Spin conditions in density-matrix bounds: GeH⁻ at 3.3 Å, (6e, 5o)

The bond is stretched from 1.64 to 3.3 Å. H is the Coulomb Hamiltonian of 6 electrons in the 5 natural orbitals of a CASSCF/def2-SVP solution, averaged equally over ³A₂ and ¹A₂, with 14 inner orbitals (7 a₁, 1 a₂, 3 b₁, 3 b₂) kept full. This finite model is defined by its integrals in double precision, and its lower bounds say nothing about the continuum.

Orbitals (C2v labels; main atomic weights):
1 (a₁): Ge 4sσ
2 (a₁): σ; H 1s 65%, Ge 4p 32%
3 (b₁), 4 (b₂): Ge 4pπ
5 (a₁): σ*; Ge 4p 63%, H 1s 34%

The determinant Φ with occupations |22110⟩ and unpaired spins up lies at −2075.5308 hartree. E is H's lowest triplet eigenvalue, in millihartree (mEh) from there, and −E will be called the correlation energy. How much does each way of imposing the spin tighten the lower bound, and can the bounds order the triplet and the singlet of this H?

Energy bounds are rounded outwards (lower ones down, upper ones up). The gaps and percentages that follow come from the printed numbers, and are rounded up where marked ≤.

⟨H⟩ is linear in the one- and two-electron density matrices (the moments), so its minimum under conditions that every state obeys is a lower bound, here certified in interval arithmetic. The minimizing moments are called the optimum. With annihilators a, occupations n = a†a and their total N, ⟨B†B⟩ ≥ 0 for any linear combination B of monomials aa (D), a†a† (Q) or a†a (G). For aaa (T1) or a†aa (T2), the three-electron terms cancel in ⟨B†B + BB†⟩ ≥ 0. T2′ is ⟨B†B + CC†⟩ ≥ 0, where C is of type a†aa and B adds single annihilators to it.

Full CI (12 ³A₂ functions) gives a state Ψ with the leading weights |22110⟩ 0.8067, |20112⟩ 0.1176, |21111⟩ 0.0743, |02112⟩ 0.0011, |12111⟩ 0.0002 and occupations 1.998, 1.690, 1.000, 1.000, 0.312. Ψ proves E ≤ −58.198 and is numerically exact, so a lower bound's gap to that is its own slack. The lowest singlet (¹A₁, led by |22200⟩ 0.440, |22020⟩ 0.440) is at most −14.587 and the lowest quintet (⁵A₂, led by |21111⟩ 0.999, |11112⟩ 0.00061) is at most −20.2.

With only ⟨X(N − 6)⟩ = 0, for X = 1 or a†a, every spin is admitted. ⟨X(S_z − 1)⟩ = 0 admits every S ≥ 1. ⟨S²⟩ = 2 on spin-averaged moments admits mixtures, such as 2/3 singlet and 1/3 quintet (2/3×0 + 1/3×6 = 2). Those trial states give 2/3×(−14.587) + 1/3×(−20.2) ≈ −16.5, which is above E, so this mixture does no harm. One can also fix ⟨S²⟩ together with any S_z of the triplet. In the top component, S_z = 1, which is Ψ's and has 4 ↑ and 2 ↓ electrons, ⟨S₋S₊⟩ = 2 − 1×2 = 0, so ⟨XS₊⟩ = 0 as well.

Lower bounds on E, with gaps over the correlation energy:
imposed | moments | DQG | DQG+T1 | DQG+T1+T2′ | seconds | ⟨S²⟩ at DQG
no spin | 76 | −62.02 (6.6%) | −59.675 (2.5%) | −58.201 (0.0052%) | 0.04/0.05/0.1 | 2.15
S², averaged | 76 | −61.77 (6.1%) | −58.587 (0.67%) | −58.201 (0.0052%) | 0.03/0.04/0.1 | 2.00
S_z = 1 alone | 165 | −58.199 (≤ 0.0018%) | −58.199 (≤ 0.0018%) | −58.199 (≤ 0.0018%) | 0.06/0.08/0.2 | 2.00
S², S_z = 0 | 165 | −61.41 (5.5%) | −58.506 (0.53%) | −58.199 (≤ 0.0018%) | 0.05/0.08/0.2 | 2.00
S², S_z = 1, S₊ | 165 | −58.199 (≤ 0.0018%) | −58.199 (≤ 0.0018%) | −58.199 (≤ 0.0018%) | 0.05/0.08/0.2 | 2.00

The top component closes 99.97% of the averaged DQG gap.

With averaged moments, the DQG optimum violates T1, for example on orbitals 2 [σ], 3 [Ge 4pπ] and 5 [σ*]. Take B₁ = a₃↑a₂↓a₂↑ and B₂ = a₅↑a₃↓a₂↑ (braces are anticommutators).
rounded mean of | averaged Ψ | DQG
{B₁†, B₁} = n₂↑n₂↓n₃↑ + (1−n₂↑)(1−n₂↓)(1−n₃↑) = 1 − n₂↑ − n₂↓ − n₃↑ + n₂↑n₂↓ + n₂↑n₃↑ + n₂↓n₃↑ | 0.463 | 0.476
{B₂†, B₂} = n₂↑n₃↓n₅↑ + (1−n₂↑)(1−n₃↓)(1−n₅↑) | 0.038 | 0.022
{B₁†, B₂} = [n₂↑ + (1−n₂↑)]a†₂↓a†₃↑a₅↑a₃↓ = a†₂↓a†₃↑a₅↑a₃↓ | 0.113 | 0.132
In the last column the cross term's size exceeds the Cauchy–Schwarz limit √(0.476×0.022) = 0.102. For B = B₁ − 3B₂, ⟨B†B + BB†⟩ = 0.476 + 9×0.022 − 6×0.132 = −0.118, against 0.127 in the averaged Ψ.

With averaged moments, the DQG optimum violates T2, for example on orbitals 2 [σ], 3 [Ge 4pπ] and 5 [σ*]. Take B₁ = a†₃↓a₂↓a₂↑ and B₂ = a†₃↑a₅↑a₂↑.
rounded mean of | averaged Ψ | DQG
{B₁†, B₁} = n₂↑n₂↓(1−n₃↓) + (1−n₂↑)(1−n₂↓)n₃↓ = n₃↓ + n₂↑n₂↓ − n₂↑n₃↓ − n₂↓n₃↓ | 0.463 | 0.473
{B₂†, B₂} = n₂↑(1−n₃↑)n₅↑ + (1−n₂↑)n₃↑(1−n₅↑) | 0.038 | 0.023
{B₁†, B₂} = [n₂↑ + (1−n₂↑)]a†₂↓a†₃↑a₅↑a₃↓ = a†₂↓a†₃↑a₅↑a₃↓ | 0.113 | 0.132
In the last column the cross term's size exceeds the Cauchy–Schwarz limit √(0.473×0.023) = 0.104. For B = B₁ − 3B₂, ⟨B†B + BB†⟩ = 0.473 + 9×0.023 − 6×0.132 = −0.112, against 0.127 in the averaged Ψ.

The singlet is bounded with averaged moments and ⟨S²⟩ = 0. With the top component's bounds and the two trial energies, that encloses its height above the triplet.
conditions | singlet ≥ | at least | at most
DQG | −14.666 | −14.666 − (−58.198) = 43.532 | −14.587 − (−58.199) = 43.612
DQG+T1 | −14.588 | −14.588 − (−58.198) = 43.610 | −14.587 − (−58.199) = 43.612
DQG+T1+T2′ | −14.588 | −14.588 − (−58.198) = 43.610 | −14.587 − (−58.199) = 43.612
DQG proves that the triplet is the lower of the two in these orbitals, and the last rung pins the splitting to a width of 0.002, or 0.0046% of the trial energies' difference.